Closed-form bounds for a benzenoid C₃₀H₁₈ hydrocarbon of seven rings in the Hubbard model

The molecule is C₃₀H₁₈, with the SMILES c1ccc2c(c1)ccc1ccc3cc4ccc5ccc6ccccc6c5c4cc3c12. Its 30 carbons, numbered in that order, have one π orbital each, and the 36 bonds are 1–2–3–4–5–6, 7–8–…–30, 1–6, 4–30, 5–7, 9–30, 12–29, 14–27, 17–26 and 20–25. The Hamiltonian is H = −t Σ hᵢⱼ + U Σ nᵢ↑nᵢ↓, where hᵢⱼ = Σσ (c†ᵢσ cⱼσ + h.c.) hops along a bond. Here t = 1 and U = 3, so energies are in units of t.

We bracket E₀, the lowest energy of this finite lattice model with 30 π electrons, from the bond graph and its spectrum. Working figures are rounded, while bounds come from interval arithmetic.

Bounds are rounded outwards (lower ones down, upper ones up), and working figures to the nearest. Gaps and percentages come from the printed bounds, and a percentage after “at least” is rounded down.

The graph is bipartite, with the 15 atoms 1, 3, 5, 8, 10, 12, 14, 16, 18, 20, 22, 24, 26, 28 and 30 on one sublattice and 15 on the other, so by Lieb's theorem the ground state has spin 0. Its adjacency matrix A has no zero eigenvalues, and the eigenvalues are ±x, where y = x² solves y¹⁵ − 36y¹⁴ + 576y¹³ − … − 900 = 0. So x = 2.57163, 2.43476, 2.17012, 1.95063, 1.72166, 1.51627, 1.49086, 1.30580, 1.30262, 1.14238, 1.03724, 0.76905, 0.73471, 0.60523 and 0.42195. Dropping the repulsion gives E₀ ≥ −2Σx ≥ −42.350.

Langer and Mattis's bound splits H − 22.5 by spin, into two copies of Tσ + 0.75Σsᵢ(nᵢσ − ½), where Tσ is one spin's hopping and sᵢ = 2nᵢ,−σ − 1 = ±1 is conserved. With s the diagonal matrix of those signs, each is at least −½tr√(A² + 0.5625 − 0.75(As + sA)). Changing sign on one sublattice reverses only the last term, so by concavity it can be dropped:
E₀ ≥ 22.5 − tr√(A² + 0.5625) ≈ 22.5 − 2(2.6788 + 2.5477 + 2.2961 + 2.0898 + 1.8779 + 1.6916 + 1.6689 + 1.5059 + 1.5031 + 1.3666 + 1.2800 + 1.0742 + 1.0499 + 0.9637 + 0.8605) = −26.4094, and the certified bound is E₀ ≥ −26.410.

Counting closed walks avoids the eigenvalues. From tr A² = 72, Jensen's inequality gives E₀ ≥ 22.5 − 30√(12/5 + 0.5625) ≥ −29.136. The graph has 36 bonds, 54 two-bond paths, 82 three-bond paths, 12 three-armed stars and seven 6-cycles, so tr A⁴ = 2×36 + 4×54 = 288 and tr A⁶ = 2×36 + 12×54 + 6×82 + 12×12 + 12×7 = 1440. The Gauss rule with these moments of y = x² has nodes at the roots of 2y² − 13y + 12, 1.114 and 5.386, with weights 20.969 and 9.031. It can only overestimate √(y + 0.5625), whose fourth derivative is negative, so E₀ ≥ −26.677, which recovers 90% of the 2.726 that Jensen lost.

For upper bounds, let the two spins fill the negative levels of −A with opposite staggered potentials ±Δ. At Δ = 0.8, with ω = √(x² + Δ²), each eigenvalue ±x contributes −x²/ω to the hopping energy and Δ/ω to the total staggered moment.

x | eigenvalues | ω | x²/ω | Δ/ω
2.57163 | 2 | 2.6932 | 2.4555 | 0.2970
2.43476 | 2 | 2.5628 | 2.3131 | 0.3122
2.17012 | 2 | 2.3129 | 2.0362 | 0.3459
1.95063 | 2 | 2.1083 | 1.8048 | 0.3795
1.72166 | 2 | 1.8985 | 1.5613 | 0.4214
1.51627 | 2 | 1.7144 | 1.3410 | 0.4666
1.49086 | 2 | 1.6919 | 1.3137 | 0.4728
1.30580 | 2 | 1.5314 | 1.1134 | 0.5224
1.30262 | 2 | 1.5287 | 1.1100 | 0.5233
1.14238 | 2 | 1.3946 | 0.9358 | 0.5736
1.03724 | 2 | 1.3099 | 0.8213 | 0.6107
0.76905 | 2 | 1.1097 | 0.5330 | 0.7209
0.73471 | 2 | 1.0862 | 0.4970 | 0.7365
0.60523 | 2 | 1.0031 | 0.3652 | 0.7975
0.42195 | 2 | 0.9045 | 0.1968 | 0.8845

The hopping energy is −36.7962, and the moment per atom is m = 0.53765. Each atom's double occupancy is (1 − mᵢ²)/4, and uneven moments only lower the total, so this spin-density wave's repulsion is at most 22.5(1 − m²) ≈ 15.9960, and E₀ ≤ −20.800. A self-consistent unrestricted determinant reaches −20.857, with |n↑ − n↓| = 0.62 (13), 0.61 (28), 0.60 (10, 11, 15, 16), 0.59 (6, 7, 8, 18, 19, 21), 0.58 (3, 24), 0.57 (1, 2, 22, 23), 0.49 (26, 30), 0.47 (4, 12, 14, 25, 27, 29) and 0.46 (5, 9, 17, 20) on the atoms in brackets.

The free determinant Φ can also be mixed with Σ(nᵢ↑ − ½)(nᵢ↓ − ½)Φ. Φ's bond orders pᵢⱼ = (sign A)ᵢⱼ are 0.615 (1–2), 0.713 (1–6), 0.710 (2–3), 0.577 (3–4), 0.531 (4–5), 0.493 (4–30), 0.569 (5–6), 0.523 (5–7), 0.757 (7–8), 0.527 (8–9), 0.512 (9–10), 0.578 (9–30), 0.769 (10–11), 0.509 (11–12), 0.610 (12–13), 0.502 (12–29), 0.478 (26–27) and 0.617 (27–28) up to symmetry. Before rounding, they have Σp⁴ = 5.0917 over all pairs and Σp³ = 7.8624 over bonds. By Wick's theorem the new state has norm² v = (30 + 2×5.0917)/16 = 2.5115, and lies (42.3498 + 2×7.8624)/(4v) = 5.7809 above Φ. This two-state mixture has about −19.8498 + 2.89045 − √(2.89045² + 9v), and gives E₀ ≤ −22.523.

A product of singlets puts the six-electron ground state on the hexagons {1, 2, 3, 4, 5, 6}, {9, 10, 11, 12, 29, 30}, {14, 15, 16, 17, 26, 27} and {20, 21, 22, 23, 24, 25} (at most −4.4333 each) and the two-electron one on 7–8 and 18–19 (1.5 − √6.25 = −1.0000 each), and leaves one electron on each of atoms 13 and 28. The other 10 bonds average to zero, so E₀ ≤ −19.733.

With the two-state mixture, −26.410 ≤ E₀ ≤ −22.523, a gap of 17% of that state's binding energy from separate atoms. A matrix-product state of bond dimension 200 reaches −24.160, so at least 42% of that gap is on the upper side. Redoing the closed-form constructions at other U, with Δ retuned (to 0, the free determinant, for U ≤ 2), gives:

U | E₀ ≥ | ≤ spin-density wave | ≤ two-state mixture | ≤ product of singlets | gap to the best of these
0.5 | −38.813 | −38.599 | −38.706 | −32.631 | 0.28%
1 | −35.686 | −34.849 | −35.255 | −29.527 | 1.2%
2 | −30.491 | −27.349 | −28.748 | −24.109 | 6.1%
4 | −23.156 | −16.494 | −16.426 | −16.331 | 40%
8 | −15.071 | −8.786 | 7.538 | −9.136 | 65%
16 | −8.511 | −4.472 | 55.021 | −4.733 | 80%